A conformal image of the disc, of degree 6

The region is the image of |z| < 1 under f = z + z²/2 + z³/4 + 3z⁴/16 + z⁵/10 + z⁶/24. Bound the lowest eigenvalue λ of the continuum −∇² with a hard wall.

Bounds are rounded outwards (lower ones down, upper ones up). Gaps and percentages come from the printed bounds.

Here f′ = 1 + z + 3z²/4 + 3z³/4 + z⁴/2 + z⁵/4. As (1 − z)f′ = 1 − z²/4 − z⁴/4 − z⁵/4 − z⁶/4 has a positive real part, f is close-to-convex and so one-to-one (Kaplan). Pulled back to the disc, with z = r exp(iθ), the problem is −∇²ψ = λ|f′|²ψ. The area is π(1 + 1/2 + 3/16 + 9/64 + 1/20 + 1/96) ≤ 1.88855π, so with j = 2.4048255…, Faber–Krahn gives λ ≥ j²/1.88855 ≥ 3.062. The trial state 1 − r² gives λ ≤ 1/(1/6 + 1/24 + 3/320 + 3/640 + 1/840 + 1/5376) ≤ 4.469. The torsion function solves −∇²w₁ = |f′|² term by term:

source | term of w₁ | ∫source×w₁/π
1 | (1 − r²)/4 | 505/2688
r² | (1 − r⁴)/16 | 0.06596
9r⁴/16 | (1 − r⁶)/64 | 0.01916
9r⁶/16 | 9(1 − r⁸)/1024 | 0.01175
r⁸/4 | (1 − r¹⁰)/400 | 0.00354
r¹⁰/16 | (1 − r¹²)/2304 | 0.00064
2r × cos θ | (r − r³)/4 × cos θ | 611/8960
3r³/2 × cos θ | (r − r⁵)/16 × cos θ | 0.02647
9r⁵/8 × cos θ | 3(r − r⁷)/128 × cos θ | 0.01220
3r⁷/4 × cos θ | 3(r − r⁹)/320 × cos θ | 0.00551
r⁹/4 × cos θ | (r − r¹¹)/480 × cos θ | 0.00133
3r²/2 × cos 2θ | (r² − r⁴)/8 × cos 2θ | 131/8960
3r⁴/2 × cos 2θ | 3(r² − r⁶)/64 × cos 2θ | 0.00899
3r⁶/4 × cos 2θ | (r² − r⁸)/80 × cos 2θ | 0.00305
3r⁸/8 × cos 2θ | (r² − r¹⁰)/256 × cos 2θ | 0.00110
3r³/2 × cos 3θ | 3(r³ − r⁵)/32 × cos 3θ | 0.00550
r⁵ × cos 3θ | (r³ − r⁷)/40 × cos 3θ | 0.00247
3r⁷/8 × cos 3θ | (r³ − r⁹)/192 × cos 3θ | 0.00067
r⁴ × cos 4θ | (r⁴ − r⁶)/20 × cos 4θ | 0.00113
r⁶/2 × cos 4θ | (r⁴ − r⁸)/96 × cos 4θ | 0.00041
r⁵/2 × cos 5θ | (r⁵ − r⁷)/48 × cos 5θ | 1/8064

The last column adds up to m₁ ≤ 0.44069. The disc with the same torsional rigidity πm₁ has a lower level (Kohler-Jobin), so λ ≥ j²/√(8m₁) ≥ 3.0800. Iterate −∇²wₙ₊₁ = |f′|²wₙ exactly, with mₙ = ∫|f′|²wₙ/π and m₀ = area/π. Then wₙ has the energy m₂ₙ₋₁/m₂ₙ, an upper bound, and the variance m₂ₙ₋₂/m₂ₙ − (m₂ₙ₋₁/m₂ₙ)². From below, Payne–Rayner's (∫ψ)² ≥ (4π/λ)∫ψ² gives λ²ⁿ⁺¹ ≥ 4/m₂ₙ, and Temple can use λ₂ ≥ 6.12, twice Faber–Krahn's bound (Krahn–Szegő).

n | m₂ₙ₋₁ | m₂ₙ | variance | Payne–Rayner | Temple | upper | Temple's gap/upper | time so far
1 | 0.44068708 | 0.13749469 | 3.463 | 3.0755 | 2.017 | 3.206 | 37% | 4 ms
2 | 0.044262004 | 0.014321037 | 0.0485 | 3.0847 | 3.074 | 3.091 | 0.55% | 20 ms
3 | 0.0046378179 | 0.0015021970 | 0.00162 | 3.0855 | 3.08682 | 3.08736 | 0.017% | 80 ms

The best mixtures of the first two, three and four iterates put λ in [3.0801, 3.0878], [3.087215, 3.087234] and [3.087233, 3.087234]. Against the last upper bound, Faber–Krahn is 0.82% too low, and Kohler-Jobin 0.23%.